Exactly solvable pieces for the spin-1/2 Heisenberg model on the square-hexagon-dodecagon lattice with the diameters of its hexagons, J = (−1, 1/2, −1, 1)

Spins 1/2 sit on the infinite square-hexagon-dodecagon lattice with the diameters of its hexagons. Its 2D cell has twelve sites (A1 to A12), and A8(0,1) is A8 shifted by (0,1) cells. Each cell's 24 bonds form four symmetry classes:
class 1, J₁ = −1: A1–A12, A2–A7, A3–A11, A4–A5, A6–A10, A8–A9 (making dimers)
class 2, J₂ = 1/2: A1–A8(0,1), A2–A4, A3–A6(1,0), A5–A7, A9–A12(0,−1), A10–A11(−1,0) (making dimers)
class 3, J₃ = −1: A1–A2, A3–A7, A4–A10, A5–A9, A6–A8, A11–A12 (making dimers)
class 4, J₄ = 1: A1–A3, A2–A11, A4–A8, A5–A6, A7–A12, A9–A10 (diameters, making dimers)
H = Σ J Sᵢ·Sⱼ counts each bond once, with ħ = 1. Bound the ground-state energy per site, e.

Decimal bounds are rounded outwards (lower ones down, upper ones up). Gaps and percentages come from the printed numbers.

Let cₖ be the mean of ⟨S·S⟩ over class k. The classes have 1/2, 1/2, 1/2 and 1/2 bonds per site, so e = −(1/2)c₁ + (1/4)c₂ − (1/2)c₃ + (1/2)c₄. An operator inequality on a small piece, averaged over its symmetry copies, constrains c₁, c₂, c₃ and c₄ in any state. Minimizing e under such constraints gives a lower bound. A piece's sites are numbered as listed, and a sum of spins shares its letter with its quantum number.

Single bonds allow −3/4 ≤ c₁, c₂, c₃, c₄ ≤ 1/4, so e ≥ −13/16, with the optimum c = (1/4, −3/4, 1/4, −3/4).

Stars.
(a) On the two-arm star {A1, A3, A8(0,1)}, K = S₂+S₃ and T = S₁+K give S₁·K = (1/2)T(T+1) − (1/2)K(K+1) − 3/8, with minimum −1 at (K, T) = (1, 1/2) (next 0 at (0, 1/2), then 1/2 at (1, 3/2)). Its bonds 1–3 (class 2) and 1–2 (class 4) give c₂ + c₄ ≥ −1, which the last optimum's −3/2 violates.
By c₁ ≤ 1/4, c₃ ≤ 1/4, c₄ ≥ −3/4 and (a), e = (1/2)(−c₁) + (1/2)(−c₃) + (1/4)c₄ + (1/4)(c₂ + c₄) ≥ −1/8 − 1/8 − 3/16 − 1/4 = −11/16, now at c = (1/4, −1/4, 1/4, −3/4).

Complete multipartite pieces gain nothing, as c = (1/4, −1/4, 1/4, −3/4) still satisfies all 5 inequalities kept for these pieces, which aren't listed here.

Trial states give upper bounds.
Point the spins in a plane, with A1 at 0°, A2 at 60°, A3 at 180°, A4 at 240°, A5 at 300°, A6 at 120°, A7 at 120°, A8 at 60°, A9 at 0°, A10 at 180°, A11 at 240°, A12 at 300°, and turn them by 240° and 120° per cell along the two axes. Then c₁ = (1/4)cos 60°, c₂ = (1/4)cos 180°, c₃ = (1/4)cos 60° and c₄ = (1/4)cos 180°, so e ≤ −5/16 = −0.3125.
Put A3, A4, A5, A9, A11 and A12 down and A1, A2, A6, A7, A8 and A10 up, reversing with each step along the second axis. Then 2 of 6, 6 of 6, 2 of 6 and 6 of 6 bonds are antiparallel, so c = (1/12, −1/4, 1/12, −1/4) and e ≤ −13/48 < −0.2708.
On each antiparallel bond of class 2 or 4, with i up and j down, now apply exp(−2iθ SˣᵢSʸⱼ), and write s = sin θ, u = cos θ. These gates commute, and a partner of spin S shortens a site's mean spin by u^(2S). Summing 2S over a site's partners gives m = 2. With g = uᵐ⁻¹, a gated bond's ⟨S·S⟩ is multiplied by gᵢgⱼ + s(gᵢ + gⱼ), and any other's by u^(2S) for each partner that its ends don't share:
  c₁ = (1/12)u⁴
  c₂ = −(1/4)u² − (1/2)su
  c₃ = (1/12)u⁴
  c₄ = −(1/4)u² − (1/2)su
At s = 0.42, c ≈ (0.0565, −0.3965, 0.0565, −0.3965) and e ≤ −0.3538.
Or isolate the bonds {A1, A3}, {A2, A11}, {A4, A8}, {A5, A6}, {A7, A12} and {A9, A10}, repeated in every cell. Rotation-averaged ground states make all other bonds vanish. So e ≤ (−6 × 3/4)/12 = −3/8 = −0.375.

Each row keeps the pieces above it, except in the last column. Gaps run from the exact fractions above to the −3/8 of the product of pieces, relative to its magnitude.
pieces added | inequalities kept for these pieces (the strongest for each left side) | e ≥ | gap | e ≥ from these and single bonds
single bonds | 8 | −0.8125 | 117% | −0.8125
stars | 11 | −0.6875 | 83% | −0.6875
complete multipartite pieces | 5 | −0.6875 | 83% | −0.8125
Of the inequalities kept in all rows together, 15 aren't printed above, as no bound in the table needs them.

So −0.6875 ≤ e ≤ −0.3750. The product of pieces, with c = (0, 0, 0, −3/4), leaves slack 1/4 in c₁ ≤ 1/4, 1/4 in c₃ ≤ 1/4, 0 in c₄ ≥ −3/4 and 1/4 in (a). Multiplied by 1/2, 1/2, 1/4 and 1/4, that is 40%, 40%, 0% and 20% of the gap of 5/16. With e ≤ −3/8, the inequalities above force c₁ ≥ −0.375; c₃ ≥ −0.375; c₄ ≤ 0.125.

Varying J₂ alone needs no new inequality. The bound is then a broken line:
J₂ | optimal c | e ≥
0 to 1 | (1/4, −1/4, 1/4, −3/4) | −5/8 − (1/8)J₂
1 to 2 | (1/4, −3/4, 1/4, −1/4) | −3/8 − (3/8)J₂